Weighted Anderson clusters for the spin-(½, 1, ½, ½) Heisenberg four-leg tube

Each cell n ∈ ℤ has spins aₙ, bₙ, cₙ and dₙ of lengths ½, 1, ½ and ½ (ħ = 1), and

H = Σₙ [aₙ·aₙ₊₁ + bₙ·bₙ₊₁ + cₙ·cₙ₊₁ + dₙ·dₙ₊₁ + 2 (aₙ·bₙ + aₙ·cₙ + bₙ·dₙ + cₙ·dₙ)].

Bound the ground-state energy per cell, e, by sharing each coupling among its copies in a finite cluster, equally and then optimally.

Gaps and percentage ranges come from the printed, rounded bounds, and the ranges are rounded outwards (lower ends down, upper ends up).

If the translates of K add up to H, then e is at least K's lowest level. All bounds are verified and rounded outwards. On the consecutive sites c₁, d₁, a₂, b₂, c₂, d₂, a₃, b₃ (written c₁…b₃), equal shares give

K = a₂·a₃ + b₂·b₃ + c₁·c₂ + d₁·d₂ + a₂·b₂ + a₃·b₃ + 2 (a₂·c₂ + b₂·d₂) + c₁·d₁ + c₂·d₂.

The lowest sectors of K begin at −7.4172 for total spin 0 (19 multiplets), −6.653 for 1 (43), −5.312 for 2 (40) and −3.185 for 3 (22). So e ≥ −7.418.

The lowest multiplet has ⟨a₂·b₂⟩ = −0.54 and ⟨a₃·b₃⟩ = −0.91; ⟨c₁·d₁⟩ = −0.64 and ⟨c₂·d₂⟩ = −0.28. To first order, moving part of a positive coupling to a copy with a higher mean raises the level. Optimizing and rounding gives

K = a₂·a₃ + b₂·b₃ + c₁·c₂ + d₁·d₂ + 2 a₂·b₂ + 2 a₂·c₂ + 2 b₂·d₂ − 0.25 c₁·d₁ + 2.25 c₂·d₂.

The lowest sectors of K begin at −7.024 for total spin 0, −6.906 for 1, −6.548 for 2 and −4.914 for 3. So e ≥ −7.024.

Matrix-product states of bond dimension χ give e ≤ −5.712 (χ = 2), −6.089 (χ = 4), −6.243 (χ = 8), −6.288 (χ = 16), −6.301 (χ = 32) and −6.303 (χ = 48). For 8 of the 16 clusters tried, picked by their results, the table has the lower bound with equal shares, that level's total spin, and the bound with optimized shares. A gap is the distance to −6.303 as a fraction of |e| ≈ 6.303.

cluster | spins | states | equal shares | total spin | gap | optimized | gap | time
a₁…d₂ | 8 | 576 | −7.012 | 0 | 11% | −7.012 | 11% | 0.02 s
b₁…b₃ | 9 | 1728 | −6.849 | 1 | 8.7% | −6.677 | 5.9% | 0.08 s
c₁…d₃ | 10 | 2304 | −7.000 | 0 | 11% | −6.787 | 7.7% | 0.1 s
d₁…a₄ | 10 | 2304 | −6.833 | 0 | 8.4% | −6.817 | 8.2% | 0.1 s
a₁…b₃ | 10 | 3456 | −6.756 | ½ | 7.2% | −6.615 | 5.0% | 0.1 s
b₁…c₃ | 10 | 3456 | −6.606 | 3/2 | 4.8% | −6.563 | 4.1% | 0.1 s
a₁…c₃ | 11 | 6912 | −6.587 | 1 | 4.5% | −6.521 | 3.5% | 0.3 s
a₁…d₃ | 12 | 13824 | −6.575 | ½ | 4.3% | −6.488 | 2.9% | 0.7 s

So −6.488 ≤ e ≤ −6.303. The lower bound comes from the row a₁…d₃, whose shares are listed below. Optimized, b₁…c₃ already beats the −6.575 of twelve spins with equal shares. On b₁…b₃ optimizing gains 0.172. With the rest kept equal, reweighting bₙ·bₙ₊₁ alone recovers 0.3% of the unrounded gain; aₙ·bₙ, bₙ·dₙ and cₙ·dₙ alone, over 99.9% (separate gains need not add up).

On a₁…d₃, the rounded shares below, listed from left to right, prove e ≥ −6.488. At the optimum, some state of the lowest level gives all copies of a term one mean. The means are uncertified.

term | copies' means at equal shares | new shares | common mean at the optimum | trial state
aₙ·aₙ₊₁ | −0.28, −0.28 | 0.5, 0.5 | −0.255 | −0.220
bₙ·bₙ₊₁ | −1.21, −1.21 | 0.5, 0.5 | −1.159 | −1.030
cₙ·cₙ₊₁ | −0.32, −0.32 | 0.5, 0.5 | −0.290 | −0.258
dₙ·dₙ₊₁ | −0.28, −0.28 | 0.5, 0.5 | −0.255 | −0.220
aₙ·bₙ | −0.76, −0.68, −0.76 | 0.25, 1.5, 0.25 | −0.739 | −0.745
aₙ·cₙ | −0.40, −0.37, −0.40 | 0.26, 1.48, 0.26 | −0.393 | −0.400
bₙ·dₙ | −0.76, −0.68, −0.76 | 0.25, 1.5, 0.25 | −0.739 | −0.745
cₙ·dₙ | −0.40, −0.37, −0.40 | 0.26, 1.48, 0.26 | −0.394 | −0.400

The classical energy is −4.75, so fluctuations deepen it by 32.6 to 36.6%. Linear spin-wave theory gives −6.1398, above [−6.488, −6.303].

With coupling J on aₙ·bₙ, aₙ·cₙ, bₙ·dₙ and cₙ·dₙ, the cluster c₁…b₃ has these rounded best shares. The upper bounds use χ ≤ 16.

J | equal-share bound | shares of aₙ·bₙ | cₙ·dₙ | e ≥ | e ≤
0.5 | −4.447 | 0.5, 0 | 0, 0.5 | −4.444 | −3.209
1 | −5.113 | 1, 0 | 0, 1 | −5.054 | −4.115
3 | −10.095 | 2.75, 0.25 | −0.25, 3.25 | −9.298 | −8.639
4 | −12.858 | 3.75, 0.25 | −0.25, 4.25 | −11.702 | −11.057